A lower bound worked in full for BaS, (4e, 4o)

The bond length is set to 2.53 Å. H is the Coulomb Hamiltonian of 4 electrons in the 4 natural orbitals of a ¹A₁ CASSCF/def2-TZVP (core potential on Ba) solution, with 11 inner orbitals (7 a₁, 2 b₁, 2 b₂) kept full.

Orbitals (C2v labels; outer means beyond the valence shells):
1 (b₁), 2 (b₂): S 3pπ
3 (b₁), 4 (b₂): outer π

With E_pq = Σ_σ a†_pσ a_qσ, and leaving out the constant energy of the nuclei and inner orbitals, H = Σ h_pq E_pq + ½ Σ (pq|rs)(E_pq E_rs − δ_qr E_ps). The integrals below, rounded to whole millihartrees (mEh), define this finite model, whose lower bounds say nothing about the continuum. Those not related to them by permutation symmetry are zero.
h₁₁ = −1294, h₂₂ = −1294, h₃₃ = −836, h₄₄ = −836, h₁₃ = −236, h₂₄ = 236
(11|11) = 381, (22|22) = 381, (33|33) = 303, (44|44) = 303, (11|22) = 343, (11|33) = 323, (11|44) = 297, (22|33) = 297, (22|44) = 323, (33|44) = 278
(12|12) = 19, (13|13) = 76, (14|14) = 8, (23|23) = 8, (24|24) = 76, (34|34) = 12
(11|13) = 87, (11|24) = −75, (12|14) = −6, (12|23) = 6, (12|34) = −13, (13|22) = 75, (13|24) = −60, (13|33) = 58, (13|44) = 51, (14|23) = −8, (14|34) = 3, (22|24) = −87, (23|34) = −3, (24|33) = −51, (24|44) = −58

Enclose its lowest singlet energy E by a trial state and a certificate short enough to check.

Energy bounds are rounded outwards (lower ones down, upper ones up), and floors on eigenvalues and the certificate's constant are rounded down. Gaps come from the printed energies.

The determinant Φ with occupations |2200⟩ has E₀ = 2h₁₁ + 2h₂₂ + (11|11) + (22|22) + 4(11|22) − 2(12|12) = −3080. These orthogonal functions have its spin:
E₃₁E₄₂Φ, with squared norm 4 and coupling to Φ 4(13|24) − 2(14|23) = −224
E₃₁²Φ/2, with coupling to Φ (13|13) = 76, lies −2h₁₁ + 2h₃₃ − (11|11) + (33|33) − 4(11|22) + 4(22|33) + 2(12|12) − 2(23|23) = 676 above it
E₄₂²Φ/2, with coupling to Φ (24|24) = 76
E₃₁²E₄₂²Φ/4, with coupling to Φ 0
On Φ and these, H − E₀ has the lower triangle [0; −224, 3238; 76, −214, 676; 76, −214, 0, 676; 0, −224, 76, 76, 1430]. The coefficients 1, 0.06, −0.09, −0.09, 0.02 give E ≤ −3080 − 27.5224/1.031 ≤ −3106.69. Full CI, which is numerically exact, gives E ≤ −3107.683, so the correlation energy E₀ − E is 27.683 mEh.

On 4 electrons, H is a sum over pairs of K = (h + h′)/3 + v, where h and h′ act on the pair's two electrons and v is their repulsion. A singlet has on average 3 singlet and 3 triplet pairs. Each costs at least K's lowest eigenvalue for its spin (the D condition). The normalized pair 11 has 2×(−1294)/3 + 381 = −481.7, and 12 has (−1294 − 1294)/3 + 343 ± 19. Here are K's blocks, as rounded lower triangles, each with a floor on its eigenvalues that was proved by exact elimination.
Singlet 11, 13, 22, 24, 33, 44: [−481.7; 11.8, −311.0; 19.0, 8.5, −481.7; −8.5, −21.0, −11.8, −311.0; 76.0, −29.2, 8.0, −4.2, −254.3; 8.0, 4.2, 76.0, 29.2, 12.0, −254.3] ≥ −519.8
Singlet 12, 14, 23, 34: [−500.7; −2.3, −405.0; 2.3, −73.0, −405.0; −68.0, −24.7, 24.7, −267.3] ≥ −519.9
Triplet 12, 14, 23, 34: [−538.7; 9.7, −421.0; 9.7, 47.0, −421.0; −52.0, −30.7, −30.7, −291.3] ≥ −549.4
Triplet 13, 24: [−463.0; −5.0, −463.0] ≥ −468.0
So E ≥ −3×519.9 − 3×549.4 = −3207.9, a gap of 362% of the correlation energy.

Holes give the Q condition. The full shell has the Fock elements F₁₁ = −1294 + 381 + 2×343 − 19 + 2×323 − 76 + 2×297 − 8 = 910, F₂₂ = −1294 + 381 + 2×343 − 19 + 2×297 − 8 + 2×323 − 76 = 910, F₃₃ = −836 + 303 + 2×323 − 76 + 2×297 − 8 + 2×278 − 12 = 1167, F₄₄ = −836 + 303 + 2×297 − 8 + 2×323 − 76 + 2×278 − 12 = 1167, F₁₃ = 152 and F₂₄ = −152, and the energy tr(h + F) = −106. Its 4 holes have −F for h and the same repulsion, and form 3 singlet and 3 triplet pairs.
Singlet 11, 13, 22, 24, 33, 44: [−225.7; 51.4, −293.3; 19.0, 8.5, −225.7; −8.5, −21.0, −51.4, −293.3; 76.0, 10.4, 8.0, −4.2, −475.0; 8.0, 4.2, 76.0, −10.4, 12.0, −475.0] ≥ −505.0
Singlet 12, 14, 23, 34: [−244.7; −30.3, −387.3; 30.3, −73.0, −387.3; −68.0, 3.3, −3.3, −488.0] ≥ −506.0
Triplet 12, 14, 23, 34: [−282.7; −18.3, −403.3; −18.3, 47.0, −403.3; −52.0, −2.7, −2.7, −512.0] ≥ −523.8
Triplet 13, 24: [−445.3; −5.0, −445.3] ≥ −450.4
So E ≥ −106 − 3×506.0 − 3×523.8 = −3195.4, a gap of 317%.

Subtracting squares first does better. Let γ_pq = ⟨E_pq⟩ and Γ_pq,rs = Σ_στ ⟨a†_pσ a†_qτ a_sτ a_rσ⟩ = Γ_qp,sr = Γ_rs,pq in a real state, so that ⟨H⟩ = Σ h_pq γ_pq + ½ Σ (pr|qs) Γ_pq,rs. ‖B‖² is ⟨B†B⟩ summed over any spin components, and P†_pq = a†_p↑a†_q↓ + a†_q↑a†_p↓ (one term if p = q).
s₁ = ‖E₁₃ − 0.48E₂₄ − 0.17E₄₂ + 0.16E₃₁‖² = 0.0256γ₁₁ + 0.0289γ₂₂ + γ₃₃ + 0.2304γ₄₄ + 1.0256Γ₁₃,₃₁ + 0.2593Γ₂₄,₄₂ + 0.32Γ₁₁,₃₃ − 0.4936Γ₁₂,₃₄ − 1.0144Γ₁₄,₃₂ + 0.1632Γ₂₂,₄₄
s₂ = ‖E₃₄ + 0.91E₁₄ − 0.69E₁₂ − 0.37E₂₁‖² = 0.1369γ₁₁ + 0.4761γ₂₂ + 1.8281γ₄₄ − 1.2558γ₂₄ + 0.613Γ₁₂,₂₁ + 0.8281Γ₁₄,₄₁ + Γ₃₄,₄₃ + 0.5106Γ₁₁,₂₂ − 0.6734Γ₁₁,₂₄ − 1.2558Γ₁₂,₄₁ − 0.74Γ₁₃,₂₄ − 1.38Γ₁₄,₂₃ + 1.82Γ₁₄,₄₃
s₃ = ‖P†₁₁ + 0.12P†₁₃ + 0.1P†₃₃‖² = 1.0388 − 1.0144γ₁₁ − 0.0244γ₃₃ − 0.264γ₁₃ + 0.5Γ₁₁,₁₁ + 0.0144Γ₁₃,₁₃ + 0.0144Γ₁₃,₃₁ + 0.005Γ₃₃,₃₃ + 0.24Γ₁₁,₁₃ + 0.1Γ₁₁,₃₃ + 0.024Γ₁₃,₃₃
s₄ = ‖P†₂₂ + 0.11P†₄₄ − 0.1P†₂₄‖² = 1.0321 − 1.01γ₂₂ − 0.0221γ₄₄ + 0.222γ₂₄ + 0.5Γ₂₂,₂₂ + 0.01Γ₂₄,₂₄ + 0.01Γ₂₄,₄₂ + 0.00605Γ₄₄,₄₄ − 0.2Γ₂₂,₂₄ + 0.11Γ₂₂,₄₄ − 0.022Γ₂₄,₄₄
s₅ = ‖P†₁₂ + 0.13P†₂₃ − 0.1P†₃₄‖² = 2.0538 − γ₁₁ − 1.0169γ₂₂ − 0.0269γ₃₃ − 0.01γ₄₄ − 0.26γ₁₃ + 0.026γ₂₄ + Γ₁₂,₁₂ + Γ₁₂,₂₁ + 0.0169Γ₂₃,₂₃ + 0.0169Γ₂₃,₃₂ + 0.01Γ₃₄,₃₄ + 0.01Γ₃₄,₄₃ + 0.26Γ₁₂,₂₃ + 0.26Γ₁₂,₃₂ − 0.2Γ₁₂,₃₄ − 0.2Γ₁₂,₄₃ − 0.026Γ₂₃,₃₄ − 0.026Γ₂₃,₄₃
s₆ = ‖E₂₄ + 0.25E₃₃ + 0.11E₄₂ − 0.11E₃₁‖² = 0.0121γ₁₁ + 0.0121γ₂₂ + 0.0625γ₃₃ + γ₄₄ − 0.055γ₁₃ + 0.0121Γ₁₃,₃₁ + 1.0121Γ₂₄,₄₂ + 0.0625Γ₃₃,₃₃ − 0.22Γ₁₂,₃₄ − 0.055Γ₁₃,₃₃ − 0.0242Γ₁₄,₃₂ + 0.22Γ₂₂,₄₄ + 0.555Γ₂₃,₄₃
s₇ = ‖E₁₄ + 0.65E₁₂ − 0.39E₃₄ + 0.17E₂₁‖² = 0.0289γ₁₁ + 0.4225γ₂₂ + 1.1521γ₄₄ + 1.3γ₂₄ + 0.4514Γ₁₂,₂₁ + Γ₁₄,₄₁ + 0.1521Γ₃₄,₄₃ + 0.221Γ₁₁,₂₂ + 0.34Γ₁₁,₂₄ + 1.3Γ₁₂,₄₁ − 0.1326Γ₁₃,₂₄ − 0.507Γ₁₄,₂₃ − 0.78Γ₁₄,₄₃
s₈ = ‖E₂₃ + 0.11E₁₂‖² = 0.0121γ₂₂ + γ₃₃ + 0.0121Γ₁₂,₂₁ + Γ₂₃,₃₂ + 0.22Γ₁₃,₂₂

In ⟨H⟩ − 161s₁ − 28s₂ − 151.3s₃ − 115.4s₄ − 45.4s₅ − 107s₆ − 15s₇ − 51.7s₈, these coefficients change:
constant: −1.0388×151.3 − 1.0321×115.4 − 2.0538×45.4 ≥ −369.52
γ₁₁: −1294 − 0.0256×161 − 0.1369×28 + 1.0144×151.3 + 45.4 − 0.0121×107 − 0.0289×15 ≈ −1104.8
γ₂₂: −1294 − 0.0289×161 − 0.4761×28 + 1.01×115.4 + 1.0169×45.4 − 0.0121×107 − 0.4225×15 − 0.0121×51.7 ≈ −1157.52
γ₃₃: −836 − 161 + 0.0244×151.3 + 0.0269×45.4 − 0.0625×107 − 51.7 ≈ −1050.47
γ₄₄: −836 − 0.2304×161 − 1.8281×28 + 0.0221×115.4 + 0.01×45.4 − 107 − 1.1521×15 ≈ −1045.56
γ₁₃: −472 + 0.264×151.3 + 0.26×45.4 + 0.055×107 ≈ −414.37
γ₂₄: 472 + 1.2558×28 − 0.222×115.4 − 0.026×45.4 − 1.3×15 ≈ 460.86
Γ₁₁,₁₁: 190.5 − 0.5×151.3 = 114.85
Γ₁₂,₁₂: 343 − 45.4 = 297.6
Γ₁₂,₂₁: 19 − 0.613×28 − 45.4 − 0.4514×15 − 0.0121×51.7 ≈ −50.96
Γ₁₃,₁₃: 323 − 0.0144×151.3 ≈ 320.82
Γ₁₃,₃₁: 76 − 1.0256×161 − 0.0144×151.3 − 0.0121×107 ≈ −92.6
Γ₁₄,₄₁: 8 − 0.8281×28 − 15 ≈ −30.19
Γ₂₂,₂₂: 190.5 − 0.5×115.4 = 132.8
Γ₂₃,₂₃: 297 − 0.0169×45.4 ≈ 296.23
Γ₂₃,₃₂: 8 − 0.0169×45.4 − 51.7 ≈ −44.47
Γ₂₄,₂₄: 323 − 0.01×115.4 ≈ 321.85
Γ₂₄,₄₂: 76 − 0.2593×161 − 0.01×115.4 − 1.0121×107 ≈ −75.2
Γ₃₃,₃₃: 151.5 − 0.005×151.3 − 0.0625×107 ≈ 144.06
Γ₃₄,₃₄: 278 − 0.01×45.4 ≈ 277.55
Γ₃₄,₄₃: 12 − 28 − 0.01×45.4 − 0.1521×15 ≈ −18.74
Γ₄₄,₄₄: 151.5 − 0.00605×115.4 ≈ 150.8
Γ₁₁,₁₃: 174 − 0.24×151.3 ≈ 137.69
Γ₁₁,₂₂: 19 − 0.5106×28 − 0.221×15 ≈ 1.39
Γ₁₁,₂₄: −12 + 0.6734×28 − 0.34×15 ≈ 1.76
Γ₁₁,₃₃: 76 − 0.32×161 − 0.1×151.3 = 9.35
Γ₁₂,₂₃: 12 − 0.26×45.4 ≈ 0.2
Γ₁₂,₃₂: 150 − 0.26×45.4 ≈ 138.2
Γ₁₂,₃₄: −120 + 0.4936×161 + 0.2×45.4 + 0.22×107 ≈ −7.91
Γ₁₂,₄₁: −12 + 1.2558×28 − 1.3×15 ≈ 3.66
Γ₁₂,₄₃: −16 + 0.2×45.4 = −6.92
Γ₁₃,₂₂: 12 − 0.22×51.7 ≈ 0.63
Γ₁₃,₂₄: −26 + 0.74×28 + 0.1326×15 ≈ −3.29
Γ₁₃,₃₃: 116 − 0.024×151.3 + 0.055×107 ≈ 118.25
Γ₁₄,₂₃: −26 + 1.38×28 + 0.507×15 ≈ 20.25
Γ₁₄,₃₂: −120 + 1.0144×161 + 0.0242×107 ≈ 45.91
Γ₁₄,₄₃: 6 − 1.82×28 + 0.78×15 = −33.26
Γ₂₂,₂₄: −174 + 0.2×115.4 = −150.92
Γ₂₂,₄₄: 76 − 0.1632×161 − 0.11×115.4 − 0.22×107 ≈ 13.49
Γ₂₃,₃₄: −6 + 0.026×45.4 ≈ −4.82
Γ₂₃,₄₃: −102 + 0.026×45.4 − 0.555×107 ≈ −160.2
Γ₂₄,₄₄: −116 + 0.022×115.4 ≈ −113.46
Sharing each, unrounded, among its equal moments gives new integrals, and a new K.
Singlet 11, 13, 22, 24, 33, 44: [−506.84; −0.31, −490.20; 1.39, 0.44, −506.08; 1.24, −9.65, 1.91, −487.71; 9.35, −14.05, 8.00, −4.24, −412.20; 8.00, 4.24, 13.49, 28.40, 12.00, −395.44] ≥ −508.40
Singlet 12, 14, 23, 34: [−507.47; 3.64, −449.97; 0.13, 33.08, −484.23; −7.42, −34.69, −5.70, −439.87] ≥ −508.40
Triplet 12, 14, 23, 34: [−405.55; −0.02, −389.60; 0.06, −12.83, −395.30; −0.50, −1.43, 0.88, −402.40] ≥ −405.64
Triplet 13, 24: [−305.01; 6.35, −337.32] ≥ −338.53
So E ≥ −369.52 − 3×508.40 − 3×405.64 = −3111.64, a gap of 14%, and with the short trial state −3111.64 ≤ E ≤ −3106.69.

What each square buys, with the weights optimized afresh each time:
square | E ≥ with those up to it | E ≥ with all but it
s₁ | −3172.1 | −3173.8
s₂ | −3169.0 | −3152.4
s₃ | −3141.7 | −3149.6
s₄ | −3138.3 | −3138.5
s₅ | −3128.3 | −3134.8
s₆ | −3124.5 | −3125.4
s₇ | −3120.5 | −3123.9
s₈ | −3111.3 | −3120.5

A semidefinite program over all squares of aa, a†a† and a†a (DQG) certifies −3108.212 (a gap of 1.9%, in 0.02 s). Adding T1 and T2′, the sums of two squares of cubic operators whose three-electron terms cancel, gives −3107.808 (a gap of 0.45%, in 0.05 s).